Whole electrons as constraints: the ozonide ion (O₃⁻) as the O1–O2 bond stretches, (5e, 5o)

The model geometry is C2v, with these bond lengths in Å: O1–O2, O2–O3 1.33. Angle: O1–O2–O3 116°. From there O1–O2 is set to r = 1.33, 1.9, 2.3 and 2.7 Å, the pieces moving rigidly. At each point H is the Coulomb Hamiltonian of 5 electrons in the 5 active orbitals of a ²A″ CASSCF/cc-pVDZ solution, with 10 inner orbitals (8 a′, 2 a″) kept full. This finite model is defined by its integrals in double precision, and its lower bounds say nothing about the continuum.

The active orbitals are rotated to diagonalize their Löwdin population on one side of the bond, A (O1), assigned to A if that exceeds ½, and made natural within each side. At 2.7 Å, A has orbital 1 of these (Cs labels):
1 (a′): O1 2p
2 (a′): σ(O2–O3); O3 2p 50%, O2 2p 49%
3 (a′): O2 2p
4 (a″): π*(O2–O3); O3 2p 84%, O2 2p 16%
5 (a′): σ*(O2–O3); O2 2p 42%, O3 2p 40%

E(r) is H's lowest doublet eigenvalue, in millihartree (mEh) from −224.420 hartree, and the stretching energy is E(2.7 Å) − E(1.33 Å). Do the density-matrix lower bounds share out fractions of an electron, and what does it buy to forbid that?

Energy bounds are rounded outwards (lower ones down, upper ones up). The gaps and percentages that follow come from the printed numbers.

⟨H⟩ is linear in the one- and two-electron density matrices (the moments), so its minimum under conditions that every state obeys is a lower bound, here certified in interval arithmetic. The minimizing moments are called the optimum. With annihilators a, occupations n = a†a and their total N, ⟨B†B⟩ ≥ 0 for any linear combination B of monomials aa (D), a†a† (Q) or a†a (G). For aaa (T1) or a†aa (T2), the three-electron terms cancel in ⟨B†B + BB†⟩ ≥ 0. With S_z = S = 1/2, the sum rules are ⟨X(N↑ − 3)⟩ = ⟨X(N↓ − 2)⟩ = ⟨XS₊⟩ = 0 for X = 1 or a†a.

A count K, meaning a sum of occupations with integer coefficients, has integer eigenvalues, so ⟨(K − j)(K − j − 1)⟩ ≥ 0 for every whole j. This cut is linear in the moments. It says that if ⟨K⟩ has the fractional part f, then K's variance is at least f(1 − f), where G only asks for 0.

Full CI gives a numerically exact trial state Ψ, and a stretching energy of 70.25 mEh. Each lower bound below is followed by its gap to the trial energy, as a share of that. N_A counts the active electrons on A, and is listed by its mean and variance (rounded and uncertified).
r | E ≤ | N_A in Ψ | E ≥ by DQG | its N_A | E ≥ by DQG+T1+T2 | its N_A
1.33 Å | 0.119 | 0.952, 0.369 | −2.18 (3.3%) | 0.952, 0.367 | 0.063 (0.080%) | 0.952, 0.369
1.9 Å | 23.457 | 0.756, 0.238 | 19.63 (5.4%) | 0.754, 0.237 | 23.374 (0.12%) | 0.756, 0.238
2.3 Å | 55.569 | 0.858, 0.136 | 51.84 (5.3%) | 0.853, 0.138 | 55.506 (0.090%) | 0.858, 0.136
2.7 Å | 70.369 | 0.963, 0.038 | 67.68 (3.8%) | 0.958, 0.044 | 70.350 (0.027%) | 0.963, 0.039
At 2.7 Å neither optimum clearly breaks the cut for N_A, but other counts can still be too sharp.

At 2.7 Å, Ψ has the leading weights |12110⟩ 0.936, |02210⟩ 0.037, |10112⟩ 0.022, |11111⟩ 0.0024 (digits are occupations), and the mean occupations 0.96, 1.95, 1.04, 1.00, 0.05. The DQG optimum has 0.96, 1.95, 1.04, 1.00, 0.05. A search over coefficients 0 and ±1 now adds, at first one at a time, cuts that are violated by over 0.001 (n with no arrow counts both spins). Each line describes the optimum under the cuts above it, only the first few are shown, and a sum marked ≈ was taken before rounding. From DQG, each line's cut is the best of up to six tried.

From DQG, where E ≥ 67.68:
K = n₄ + n₅↓ − n₁ has the mean 0.0687 and the variance 0.0543, below 0.0687×0.9313 = 0.0640 (in Ψ, 0.0601 and 0.0611). Imposing ⟨K(K − 1)⟩ ≥ 0 gives E ≥ 67.76, with 3.0% of the gap closed.
K = n₂↑ + n₄ + n₅↓ − n₁↑ − n₂↓ − n₅↑ has the mean 0.671 and the variance 0.207, below 0.671×0.329 = 0.221 (in Ψ, 0.661 and 0.229). Imposing ⟨K(K − 1)⟩ ≥ 0 gives E ≥ 67.80, with 4.5% of the gap closed so far.

At 1.9 Å, the orbitals are 1 [O1 2p, a′], 2 [σ(O2–O3), a′], 3 [O2 2p, a′], 4 [π*(O2–O3), a″] and 5 [σ*(O2–O3), a′], with the first on A. Ψ has the leading weights |12110⟩ 0.685, |02210⟩ 0.264, |22010⟩ 0.025, |10112⟩ 0.015, and the mean occupations 0.76, 1.95, 1.24, 1.00, 0.05. The DQG optimum has 0.75, 1.95, 1.25, 1.00, 0.05.

From DQG, where E ≥ 19.63:
K = n₁ + n₂↓ + n₃ + n₅ − n₄ has the mean 2.0249 and the variance 0.0208, below 0.0249×0.9751 = 0.0243 (in Ψ, 2.0230 and 0.0224). Imposing ⟨(K − 2)(K − 3)⟩ ≥ 0 gives E ≥ 19.64, with 0.3% of the gap closed.
K = n₄ + n₅↓ − n₁↑ − n₅↑ has the mean 0.6455 and the variance 0.2272, below 0.6455×0.3545 = 0.2288 (in Ψ, 0.6410 and 0.2326). Imposing ⟨K(K − 1)⟩ ≥ 0 gives E ≥ 19.65, with 0.5% of the gap closed so far.

The lower bounds after up to 9 such cuts each, with the share of each gap that the cut for N_A alone closes, and that all of them close (– if the search found none violated by over 0.001 at the start, or there was no gap):
r | DQG and cuts | N_A alone | all cuts | DQG+T1+T2 and cuts | N_A alone | all cuts
1.33 Å | −2.18 (3.3%) | – | – | 0.063 (0.080%) | – | –
1.9 Å | 19.65 (5.4%) | – | 0.5% | 23.374 (0.12%) | – | –
2.3 Å | 51.85 (5.3%) | – | 0.3% | 55.506 (0.090%) | – | –
2.7 Å | 67.80 (3.7%) | – | 4.5% | 70.350 (0.027%) | – | –

At 2.7 Å, DQG with cuts (2.7 s, the whole search included) is still looser than DQG+T1+T2 without (0.9 s). In this orbital space the stretching energy is at least 67.68 − 0.119 = 67.561 mEh by DQG, and at least 70.350 − 0.119 = 70.231 by DQG+T1+T2.